Temple's bound as a function of the coupling for a quadratic-plus-quartic potential in two dimensions

(a) A particle in two dimensions has H = −∇² + V with V = r² + gP and P = 2r⁴ + r² (ħ²/2m = 1). E₀ is its lowest energy with angular momentum ℓ = 1. Enclose E₀ by explicit functions of a small g ≥ 0.
(b) As in (a), with P = r⁴ + r².
(c) As in (a), with P = r⁴ + 2r².

Bounds are rounded outwards (lower ones down, upper ones up). Percentage gaps come from the rounded numbers as printed.

(a) Writing ψ = re^(iθ)f(r) makes f a radial function in 4 dimensions, with ∇²f = f″ + 3f′/r and weight r³.

At g = 0, φ = e^(−r²/2) has energy 4 and the next level is 8. As P ≥ 0, the next level stays at or above 8. Averaging over the normalized φ², ⟨rⁿ⁺²⟩/⟨rⁿ⟩ = (n + 4)/2, so ⟨r²⟩ = 2, ⟨r⁴⟩ = 6, ⟨r⁶⟩ = 24, ⟨r⁸⟩ = 120, ⟨r¹⁰⟩ = 720, ⟨r¹²⟩ = 5040, ⟨r¹⁴⟩ = 40320 and ⟨r¹⁶⟩ = 362880. Then
  ⟨P⟩ = ⟨2r⁴ + r²⟩ = 12 + 2 = 14
  ⟨P²⟩ = ⟨4r⁸ + 4r⁶ + r⁴⟩ = 480 + 96 + 6 = 582
so for g < 2/7, Temple's inequality puts E₀ between η = 4 + 14g and η − 386g²/(4 − 14g).

The state f = (1 + gh)φ with h = −r⁴/4 − 7r²/4 + 5 has ⟨h⟩ = 0 and cancels the first order, leaving (H − η)f = g²Rφ with R = (P − 14)h = −r⁸/2 − 15r⁶/4 + 47r⁴/4 + 59r²/2 − 70. Here
  ⟨h²⟩ = ⟨r⁸/16 + 7r⁶/8 + 9r⁴/16 − 35r²/2 + 25⟩ = 15/2 + 21 + 27/8 − 35 + 25 = 175/8
  ⟨R⟩ = ⟨−r⁸/2 − 15r⁶/4 + 47r⁴/4 + 59r²/2 − 70⟩ = −60 − 90 + 141/2 + 59 − 70 = −181/2
  ⟨hR⟩ = ⟨r¹²/8 + 29r¹⁰/16 + 9r⁸/8 − 747r⁶/16 + 197r⁴/8 + 270r² − 350⟩ = 630 + 1305 + 135 − 2241/2 + 591/4 + 540 − 350 = 5149/4
  ⟨R²⟩ = ⟨r¹⁶/4 + 15r¹⁴/4 + 37r¹²/16 − 941r¹⁰/8 − 211r⁸/16 + 4873r⁶/4 − 3099r⁴/4 − 4130r² + 4900⟩ = 90720 + 151200 + 11655 − 84690 − 3165/2 + 29238 − 9297/2 − 8260 + 4900 = 188532
So the squared norm is N = 1 + 175g²/8, and the form of H − η is q = 5149g³/4 − 181g²/2. With Δ = 4 − 14g, Temple's inequality reads (Δq − g⁴⟨R²⟩)/(ΔN − q) ≤ E₀ − η ≤ q/N while ΔN > q, that is
  (−362g² + 6416g³ − 413107g⁴/2)/(4 − 14g + 178g² − 3187g³/2) ≤ E₀ − η ≤ (5149g³/4 − 181g²/2)/(1 + 175g²/8)
Both sides start with the second-order term −181g²/2.

The earlier formula gives the better lower bound at g = 1/23. At three couplings, the best bounds on E₀ and their gap as a share of the second-order term are
g | lower | upper | numerical (uncertified) | size of that term | gap
1/117 | 4.113610 | 4.113860 | 4.113738 | 0.00661 | 3.8%
1/47 | 4.2595 | 4.2696 | 4.2658 | 0.0410 | 25%
1/23 | 4.393 | 4.547 | 4.497 | 0.171 | 90%

(b) At g = 0, φ = e^(−r²/2) has energy 4 and the next level is 8. As P ≥ 0, the next level stays at or above 8. Averaging over the normalized φ², ⟨rⁿ⁺²⟩/⟨rⁿ⟩ = (n + 4)/2, so ⟨r²⟩ = 2, ⟨r⁴⟩ = 6, ⟨r⁶⟩ = 24, ⟨r⁸⟩ = 120, ⟨r¹⁰⟩ = 720, ⟨r¹²⟩ = 5040, ⟨r¹⁴⟩ = 40320 and ⟨r¹⁶⟩ = 362880. Then
  ⟨P⟩ = ⟨r⁴ + r²⟩ = 6 + 2 = 8
  ⟨P²⟩ = ⟨r⁸ + 2r⁶ + r⁴⟩ = 120 + 48 + 6 = 174
so for g < 1/2, Temple's inequality puts E₀ between η = 4 + 8g and η − 110g²/(4 − 8g).

The state f = (1 + gh)φ with h = −r⁴/8 − r² + 11/4 has ⟨h⟩ = 0 and cancels the first order, leaving (H − η)f = g²Rφ with R = (P − 8)h = −r⁸/8 − 9r⁶/8 + 11r⁴/4 + 43r²/4 − 22. Here
  ⟨h²⟩ = ⟨r⁸/64 + r⁶/4 + 5r⁴/16 − 11r²/2 + 121/16⟩ = 15/8 + 6 + 15/8 − 11 + 121/16 = 101/16
  ⟨R⟩ = ⟨−r⁸/8 − 9r⁶/8 + 11r⁴/4 + 43r²/4 − 22⟩ = −15 − 27 + 33/2 + 43/2 − 22 = −26
  ⟨hR⟩ = ⟨r¹²/64 + 17r¹⁰/64 + 7r⁸/16 − 115r⁶/16 − 7r⁴/16 + 825r²/16 − 121/2⟩ = 315/4 + 765/4 + 105/2 − 345/2 − 21/8 + 825/8 − 121/2 = 190
  ⟨R²⟩ = ⟨r¹⁶/64 + 9r¹⁴/32 + 37r¹²/64 − 71r¹⁰/8 − 89r⁸/8 + 869r⁶/8 − 87r⁴/16 − 473r² + 484⟩ = 5670 + 11340 + 11655/4 − 6390 − 1335 + 2607 − 261/8 − 946 + 484 = 114489/8
So the squared norm is N = 1 + 101g²/16, and the form of H − η is q = 190g³ − 26g². With Δ = 4 − 8g, Temple's inequality reads (Δq − g⁴⟨R²⟩)/(ΔN − q) ≤ E₀ − η ≤ q/N while ΔN > q, that is
  (−104g² + 968g³ − 126649g⁴/8)/(4 − 8g + 205g²/4 − 481g³/2) ≤ E₀ − η ≤ (190g³ − 26g²)/(1 + 101g²/16)
Both sides start with the second-order term −26g².

The earlier formula gives the better lower bound at g = 1/12. At three couplings, the best bounds on E₀ and their gap as a share of the second-order term are
g | lower | upper | numerical (uncertified) | size of that term | gap
1/60 | 4.126727 | 4.127002 | 4.126867 | 0.00722 | 3.8%
1/24 | 4.2910 | 4.3023 | 4.2980 | 0.0451 | 25%
1/12 | 4.437 | 4.600 | 4.548 | 0.181 | 90%

(c) At g = 0, φ = e^(−r²/2) has energy 4 and the next level is 8. As P ≥ 0, the next level stays at or above 8. Averaging over the normalized φ², ⟨rⁿ⁺²⟩/⟨rⁿ⟩ = (n + 4)/2, so ⟨r²⟩ = 2, ⟨r⁴⟩ = 6, ⟨r⁶⟩ = 24, ⟨r⁸⟩ = 120, ⟨r¹⁰⟩ = 720, ⟨r¹²⟩ = 5040, ⟨r¹⁴⟩ = 40320 and ⟨r¹⁶⟩ = 362880. Then
  ⟨P⟩ = ⟨r⁴ + 2r²⟩ = 6 + 4 = 10
  ⟨P²⟩ = ⟨r⁸ + 4r⁶ + 4r⁴⟩ = 120 + 96 + 24 = 240
so for g < 2/5, Temple's inequality puts E₀ between η = 4 + 10g and η − 140g²/(4 − 10g).

The state f = (1 + gh)φ with h = −r⁴/8 − 5r²/4 + 13/4 has ⟨h⟩ = 0 and cancels the first order, leaving (H − η)f = g²Rφ with R = (P − 10)h = −r⁸/8 − 3r⁶/2 + 2r⁴ + 19r² − 65/2. Here
  ⟨h²⟩ = ⟨r⁸/64 + 5r⁶/16 + 3r⁴/4 − 65r²/8 + 169/16⟩ = 15/8 + 15/2 + 9/2 − 65/4 + 169/16 = 131/16
  ⟨R⟩ = ⟨−r⁸/8 − 3r⁶/2 + 2r⁴ + 19r² − 65/2⟩ = −15 − 36 + 12 + 38 − 65/2 = −67/2
  ⟨hR⟩ = ⟨r¹²/64 + 11r¹⁰/32 + 39r⁸/32 − 39r⁶/4 − 211r⁴/16 + 819r²/8 − 845/8⟩ = 315/4 + 495/2 + 585/4 − 234 − 633/8 + 819/4 − 845/8 = 517/2
  ⟨R²⟩ = ⟨r¹⁶/64 + 3r¹⁴/8 + 7r¹²/4 − 43r¹⁰/4 − 359r⁸/8 + 347r⁶/2 + 231r⁴ − 1235r² + 4225/4⟩ = 5670 + 15120 + 8820 − 7740 − 5385 + 4164 + 1386 − 2470 + 4225/4 = 82485/4
So the squared norm is N = 1 + 131g²/16, and the form of H − η is q = 517g³/2 − 67g²/2. With Δ = 4 − 10g, Temple's inequality reads (Δq − g⁴⟨R²⟩)/(ΔN − q) ≤ E₀ − η ≤ q/N while ΔN > q, that is
  (−134g² + 1369g³ − 92825g⁴/4)/(4 − 10g + 265g²/4 − 2723g³/8) ≤ E₀ − η ≤ (517g³/2 − 67g²/2)/(1 + 131g²/16)
Both sides start with the second-order term −67g²/2.

The earlier formula gives the better lower bound at g = 1/13. At three couplings, the best bounds on E₀ and their gap as a share of the second-order term are
g | lower | upper | numerical (uncertified) | size of that term | gap
1/64 | 4.14876 | 4.14908 | 4.14892 | 0.00818 | 3.9%
1/25 | 4.3494 | 4.3635 | 4.3582 | 0.0536 | 26%
1/13 | 4.512 | 4.693 | 4.638 | 0.198 | 91%